One electron in C₃H₃²⁰⁺, with neighbouring nuclei 1.2 bohr apart

Nuclei of charges 6, 1, 6, 1, 6 and 1 are fixed in order round a regular hexagon of side 1.2 bohr. In atomic units and in the continuum, an electron has h = −∇²/2 − Σ Zₖ/rₖ. Bound its lowest level E.

Final and intermediate bounds are rounded outwards (lower ones down, upper ones up), with their coefficients rounded in the safe direction and distances between nuclei down. Gaps come from the printed bounds.

1. The united atom. With kinetic shares 2/7, 1/21, 2/7, 1/21, 2/7, 1/21, h is an average of atoms of charge 21, so E ≥ −21²/2 = −220.5.

2. A ball around each nucleus. For any vector field F, −∇² ≥ div F − F². Take F outward, of size Z(1 − x²) with x = r/a, in disjoint balls of radius a, and zero outside. In a ball that leaves the potential −W, with W ≤ Z²(1 − x²)²/2 + 2Zx/a + Σ Zₖ/(dₖ − ax), summed over the other nuclei at distances dₖ. That sum is convex, so it lies below its chord. The resulting quartic is convex for x ≥ 0.6, and below that x² − x⁴/2 ≥ 0.82x². Outside the balls the attraction is harmonic, so it peaks on a surface, where it's below W. Hence E ≥ −max W.
Nuclei 1, 3 and 5, a = 0.78: the chord runs from 2/1.2 + 12/2.078 + 1/2.4 ≤ 7.859 to 2/0.42 + 12/1.298 + 1/1.62 ≤ 14.63, so
W ≤ 25.859 + 22.16x − 36x² + 18x⁴ ≤ max(25.859 + 22.16²/(4·29.52), 30.019) ≤ 30.02.
Nuclei 2, 4 and 6, a = 0.42: the chord runs from 12/1.2 + 2/2.078 + 6/2.4 ≤ 13.47 to 12/0.78 + 2/1.658 + 6/1.98 ≤ 19.63, so
W ≤ 13.97 + 10.93x − x² + x⁴/2 ≤ max(13.97 + 0.6·10.93 − 0.36·0.82, 24.4) = 24.4.
So E ≥ −30.02.

3. A trial state. Put e^(−s) at nucleus 1, with s = 6r. Its kinetic energy is (1/2)·6², and its potential is 6·v(s), with v = 1/s − (1/s + 1)e^(−2s).
Charge 6 at the centre: v = 1.
Charge 2 at distance 1.2: s = 7.2 and v ≥ 0.13888.
Charge 12 at distance 1.2√3: s ≤ 12.471 and v ≥ 0.080186.
Charge 1 at distance 2.4: s = 14.4 and v ≥ 0.069444.
So E ≤ (1/2)·6² − 6·(6 + 2·0.13888 + 12·0.080186 + 0.069444) ≤ −25.85.

Result: −30.02 ≤ E ≤ −25.85. Relative to the trial state's total binding, 25.85, the gaps are 753% (united atom) and 16.1% (balls). The nuclei repel by 36/1.2 + 111/(1.2√3) + 18/2.4 ≥ 90.90, so the total is at least 60.88, above the −18 of separated nuclei.

Second case. Nuclei of charges 6, 1, 6, 1, 6 and 1 are fixed in order round a regular hexagon of side 1.65 bohr.

1. The united atom. As in the last case.

2. A ball around each nucleus.
Nuclei 1, 3 and 5, a = 1.0725: the chord runs from 2/1.65 + 12/2.857 + 1/3.3 ≤ 5.716 to 2/0.5775 + 12/1.7845 + 1/2.2275 ≤ 10.64, so
W ≤ 23.716 + 16.12x − 36x² + 18x⁴ ≤ max(23.716 + 16.12²/(4·29.52), 21.836) ≤ 25.92.
Nuclei 2, 4 and 6, a = 0.5775: the chord runs from 12/1.65 + 2/2.857 + 6/3.3 ≤ 9.791 to 12/1.0725 + 2/2.2795 + 6/2.7225 ≤ 14.28, so
W ≤ 10.291 + 7.953x − x² + x⁴/2 ≤ max(10.291 + 0.6·7.953 − 0.36·0.82, 17.744) ≤ 17.75.
So E ≥ −25.92.

3. A trial state. Put e^(−s) at nucleus 1, with s = 6r. Its kinetic energy is (1/2)·6², and its potential is 6·v(s), with v = 1/s − (1/s + 1)e^(−2s).
Charge 6 at the centre: v = 1.
Charge 2 at distance 1.65: s = 9.9 and v ≥ 0.10101.
Charge 12 at distance 1.65√3: s ≤ 17.148 and v ≥ 0.058315.
Charge 1 at distance 3.3: s = 19.8 and v ≥ 0.050505.
So E ≤ (1/2)·6² − 6·(6 + 2·0.10101 + 12·0.058315 + 0.050505) ≤ −23.71.

Result: −25.92 ≤ E ≤ −23.71. Relative to the trial state's total binding, 23.71, the gaps are 830% (united atom) and 9.3% (balls). The nuclei repel by 36/1.65 + 111/(1.65√3) + 18/3.3 ≥ 66.11, so the total is at least 40.19, above the −18 of separated nuclei.

Third case. Nuclei of charges 6, 1, 6, 1, 6 and 1 are fixed in order round a regular hexagon of side 3 bohr.

1. The united atom. As in the last case.

2. A ball around each nucleus.
Nuclei 1, 3 and 5, a = 1.95: the chord runs from 2/3 + 12/5.196 + 1/6 ≤ 3.143 to 2/1.05 + 12/3.246 + 1/4.05 ≤ 5.849, so
W ≤ 21.143 + 8.860x − 36x² + 18x⁴ ≤ max(21.143 + 8.860²/(4·29.52), 12.003) ≤ 21.81.
Nuclei 2, 4 and 6, a = 1.05: the chord runs from 12/3 + 2/5.196 + 6/6 ≤ 5.385 to 12/1.95 + 2/4.146 + 6/4.95 ≤ 7.849, so
W ≤ 5.885 + 4.369x − x² + x⁴/2 ≤ max(5.885 + 0.6·4.369 − 0.36·0.82, 9.754) ≤ 9.76.
So E ≥ −21.81.

3. A trial state. Put e^(−s) at nucleus 1, with s = 6r. Its kinetic energy is (1/2)·6², and its potential is 6·v(s), with v = 1/s − (1/s + 1)e^(−2s).
Charge 6 at the centre: v = 1.
Charge 2 at distance 3: s = 18 and v ≥ 0.055555.
Charge 12 at distance 3√3: s ≤ 31.177 and v ≥ 0.032074.
Charge 1 at distance 6: s = 36 and v ≥ 0.027777.
So E ≤ (1/2)·6² − 6·(6 + 2·0.055555 + 12·0.032074 + 0.027777) ≤ −21.14.

Result: −21.81 ≤ E ≤ −21.14. Relative to the trial state's total binding, 21.14, the gaps are 943% (united atom) and 3.2% (balls). The nuclei repel by 36/3 + 111/(3√3) + 18/6 ≥ 36.36, so the total is at least 14.55, above the −18 of separated nuclei.